Weighted clusters for the spin-1/2 Heisenberg model on a bond-depleted face-centred cubic lattice, J = (0.8, 1, 1)

Spins 1/2 sit on an infinite face-centred cubic lattice with 1/3 of its bonds removed. Its 3D cell has four sites (A1, A2, B1, B2), and B1(0,1,0) is B1 shifted by (0,1,0) cells. Each cell's 16 bonds form three symmetry classes:
class 1, J₁ = 0.8: A1–B1, A1–B1(0,1,0), A1–B2, A1–B2(−1,0,0), A2–B1, A2–B1(0,1,0), A2–B2, A2–B2(−1,0,0) (making sheets)
class 2, J₂ = 1: A1–A2(0,0,−1), A1–A2(−1,0,−1), A1–A2(0,1,−1), A1–A2(−1,1,−1) (making sheets)
class 3, J₃ = 1: B1–B2, B1–B2(−1,0,0), B1–B2(0,−1,0), B1–B2(−1,−1,0) (making sheets)
H = Σ J Sᵢ·Sⱼ counts each bond once, with ħ = 1. Bound the ground-state energy per site, e.

Bounds are rounded outwards (lower ones down, upper ones up), and a tiny safety margin can shift even round values. Unless stated otherwise, gaps and percentages come from the printed numbers.

Let c₁, c₂, c₃ be the means of ⟨S·S⟩ over each class. Then e = 1.6 c₁ + c₂ + c₃. Adding angular momenta shows 4c₂ ≥ −3/2 on a four-arm star (A1, A2(0,0,−1), A2(−1,0,−1), A2(0,1,−1), A2(−1,1,−1)), 2c₁ + c₃ ≥ −3/4 on a triangle (A2, B1, B2) and 4c₁ + 4c₃ ≥ −2 on a square pyramid (A1, B1, B1(0,1,0), B2, B2(−1,0,0)). Multiplying by 0.25, 0.6 and 0.1 and summing gives e ≥ −1.0250.

Any state bounds e from above. These repeat a unit along the given cell vectors, perhaps with commuting or disjoint gates on top, so that interval arithmetic can evaluate them on the infinite lattice.
optimized unit | repeated by | e ≤
eight unentangled spins | (1,0,0) (1,−1,2) (0,1,0) | −0.58 + 10⁻⁶
eight spins with 32 commuting gates exp(−iθSᶻSᶻ), one a bond, in local axes | (1,0,0) (1,−1,2) (0,1,0) | −0.7067
one 16-site cluster | (1,1,0) (1,−1,2) (1,−1,0) | −0.6487
one 16-site cluster joined by four 4-site gates | (1,1,0) (1,−1,2) (1,−1,0) | −0.7049

For Anderson's cluster bound, spread one cell's total couplings, 6.4 for c₁, 4 for c₂ and 4 for c₃, over the matching terms in a cluster, to make an operator W. Averaged over its symmetry copies, ⟨W⟩ = 4e in the ground state, so e ≥ λ/4 for its lowest eigenvalue λ. The weights can be tuned, and other terms added with weights that cancel over equivalent places, since neither changes that average. These are six of 50 clusters tried with tuned weights, each the best trade-off of bound and simplicity in its size range, except V, picked as a weaker contrast:
I, A1 with five of its eight neighbours: A1, B1, B2, B2(−1,0,0), A2(0,0,−1), A2(−1,0,−1)
II, a square with four of its 19 neighbours: A1, B1, A1(0,−1,0), A2(0,0,−1), B2, B2(0,−1,0), B2(−1,0,0), B2(−1,−1,0)
III, A1 with its eight neighbours and one further site: A1, B1, B2, B1(0,1,0), B2(−1,0,0), A2, A2(0,0,−1), A2(−1,0,−1), A2(0,1,−1), A2(−1,1,−1)
IV, a class-1 bond with eleven of its twelve neighbours: A1, B1, A2, B1(0,1,0), A1(0,−1,0), B2, B2(−1,0,0), A2(0,0,−1), A2(−1,0,−1), B2(0,−1,0), B2(−1,−1,0), A2(0,1,−1), A2(−1,1,−1)
V, B1 with its eight neighbours and four further sites: B1, A1, A2, A1(0,−1,0), A2(0,−1,0), B2, B2(−1,0,0), B2(0,−1,0), B2(−1,−1,0), A2(0,0,−1), A1(0,−1,1), A2(−1,0,−1), A1(1,−1,1)
VI, a class-3 bond with ten of its twelve neighbours and four further sites: B1, B2, A1, A2, B1(1,0,0), B2(0,−1,0), B1(1,1,0), B2(−1,−1,0), A1(1,0,0), A1(0,−1,0), A2(1,0,0), A2(0,−1,0), B1(0,−1,0), B2(1,0,0), A2(0,0,−1), A1(1,−1,1)

The table has certified lower bounds on e, with the number of free weights in brackets. The gap is from a row's best bound to the best trial state's energy, relative to that energy's magnitude, 0.7067.
cluster | sites | bonds by class | equal weights | tuned weights | added pair terms | added four-site terms | gap | seconds
I | 6 | 3+2+2 | −1.1393 | −1.0701 (1) | −1.0701 (2) | −1.0366 (3) | 47% | <0.1
II | 8 | 6+2+4 | −1.1071 | −0.9736 (3) | −0.9720 (6) | −0.9718 (31) | 38% | 0.3
III | 10 | 8+4+4 | −0.9002 | −0.8751 (1) | none free | −0.8751 (3) | 24% | 0.2
IV | 13 | 11+6+6 | −0.9183 | −0.8354 (11) | −0.8229 (27) | not run | 16% | 3
V | 13 | 12+8+4 | −1.0107 | −0.9288 (1) | −0.9165 (3) | −0.9161 (11) | 30% | 1
VI | 16 | 20+6+10 | −0.9386 | −0.9058 (10) | −0.8970 (22) | not run | 27% | 23
On IV, tuned weights close 39% of the gap from −0.9183 and added pair terms 5.9%. The 13 sites of IV beat the 16 of VI by 0.0741.

Number the sites of IV from 1 to 13. Each row's terms share its weight evenly.
for | terms | equal weight | mean in a ground state of that W | tuned weight
c₁ | 1–2 | 32/55 | −0.045 | 1.38
c₁ | 1–4 | 32/55 | 0.014 | 0.79
c₁ | 1–6, 1–7 | 64/55 | −0.112 | 2.09
c₁ | 2–3 | 32/55 | 0.055 | 0.45
c₁ | 2–5 | 32/55 | 0.077 | 0.91
c₁ | 3–4 | 32/55 | 0.180 | −0.05
c₁ | 3–6, 3–7 | 64/55 | −0.431 | 0.21
c₁ | 5–10, 5–11 | 64/55 | −0.249 | 0.62
c₂ | 1–8, 1–9 | 4/3 | −0.330 | 1.93
c₂ | 1–12, 1–13 | 4/3 | −0.376 | 1.88
c₂ | 5–8, 5–9 | 4/3 | −0.408 | 0.19
c₃ | 2–6, 2–7 | 4/3 | −0.177 | 2.06
c₃ | 2–10, 2–11 | 4/3 | −0.443 | 1.45
c₃ | 4–6, 4–7 | 4/3 | −0.453 | 0.49
Equal weights let c₁ be −0.431 on 3–6 but 0.180 on the equivalent 3–4. Tuning gives these two terms the weights 0.11 and −0.050, and both means become −0.118 in a mixture of the tuned W's lowest states. For total Sᶻ = 1/2, 3/2, 5/2, 7/2, 9/2, W's lowest levels are −3.3415, −3.3415, −3.3413, −3.3376, −3.2154, and no other sector goes below the least of them. With these rounded weights, interval Cholesky factorization proves W ≥ −3.3416, so e ≥ −0.8354.

That optimum still tells apart operators that the lattice makes equivalent. Added terms equalize the sets (a), (b) and (c) in turn, each the best of up to four tried, using seven of the 16 further free weights.
set | added terms | mean just before its turn | weight
(a) | S·S on 1–5 | 0.213 | −1.02
(a) | S·S on 8–9 | 0.250 | 0.52
(a) | S·S on 8–12, 9–13 | 0.247 | 0
(a) | S·S on 12–13 | 0.250 | 0.5
(b) | S·S on 1–10, 1–11 | −0.023 | 0.36
(b) | S·S on 3–10, 3–11 | −0.022 | 0.05
(b) | S·S on 5–6, 5–7 | −0.089 | −0.41
(c) | S·S on 2–4 | 0.231 | −0.71
(c) | S·S on 6–7 | 0.250 | 0.44
(c) | S·S on 10–11 | 0.250 | 0.27
The 14 earlier weights are now 1.59, 0.79, 2.15, 0.54, 0.59, −0.09, 0.22, 0.61, 1.96, 1.97, 0.07, 2.01, 1.63, 0.36. With this rounding, W ≥ −3.3011, so e ≥ −0.8253, a gain of 0.0101. With unrounded weights, the three steps bring 56%, 29% and 15% of the gain. The table's −0.8229 comes from a separate certificate, with all 27 free weights tuned to seven decimals.

The best lower bound is the table's entry for IV with added pair terms, whose certificate isn't printed. So −0.8229 ≤ e ≤ −0.7067, which is 0.1267 to 0.2429 below the unentangled state's −0.58. Diagonalizing 20 sites with periods (2,−1,0) (1,0,1) (0,2,−1) gives an uncertified −0.7415.
uncertified mean | optimum of cluster IV | best trial state | difference × coefficient in e
c₁ | −0.0976 | −0.0990 | −0.0022
c₂ | −0.3474 | −0.3063 | 0.0411
c₃ | −0.3193 | −0.2421 | 0.0772
The last column adds up to 0.1161, which differs from cluster IV's gap of 0.1162 owing to rounding.

Retuning cluster IV, without added terms, at other values of J₃ gives these bounds, beside its uncertified means:
J₃ | e ≥ | c₁ | c₂ | c₃
0.25 | −0.7555 | −0.33 | −0.29 | 0.24
0.5 | −0.7207 | −0.22 | −0.30 | −0.12
0.75 | −0.7671 | −0.16 | −0.33 | −0.24
1.25 | −0.9147 | −0.09 | −0.36 | −0.33
1.5 | −0.9987 | −0.08 | −0.36 | −0.34
2 | −1.1732 | −0.06 | −0.37 | −0.35
Used as a trial state at another J₃, the original ground state has energy e + (c₃)(J₃ − 1), which can't be below that row's bound. Since e ≤ −0.7067, J₃ = 2 gives c₃ ≥ (−1.1732 + 0.7067)/1 ≥ −0.467 and J₃ = 0.5 gives c₃ ≤ (−0.7207 + 0.7067)/(−0.5) ≤ 0.028.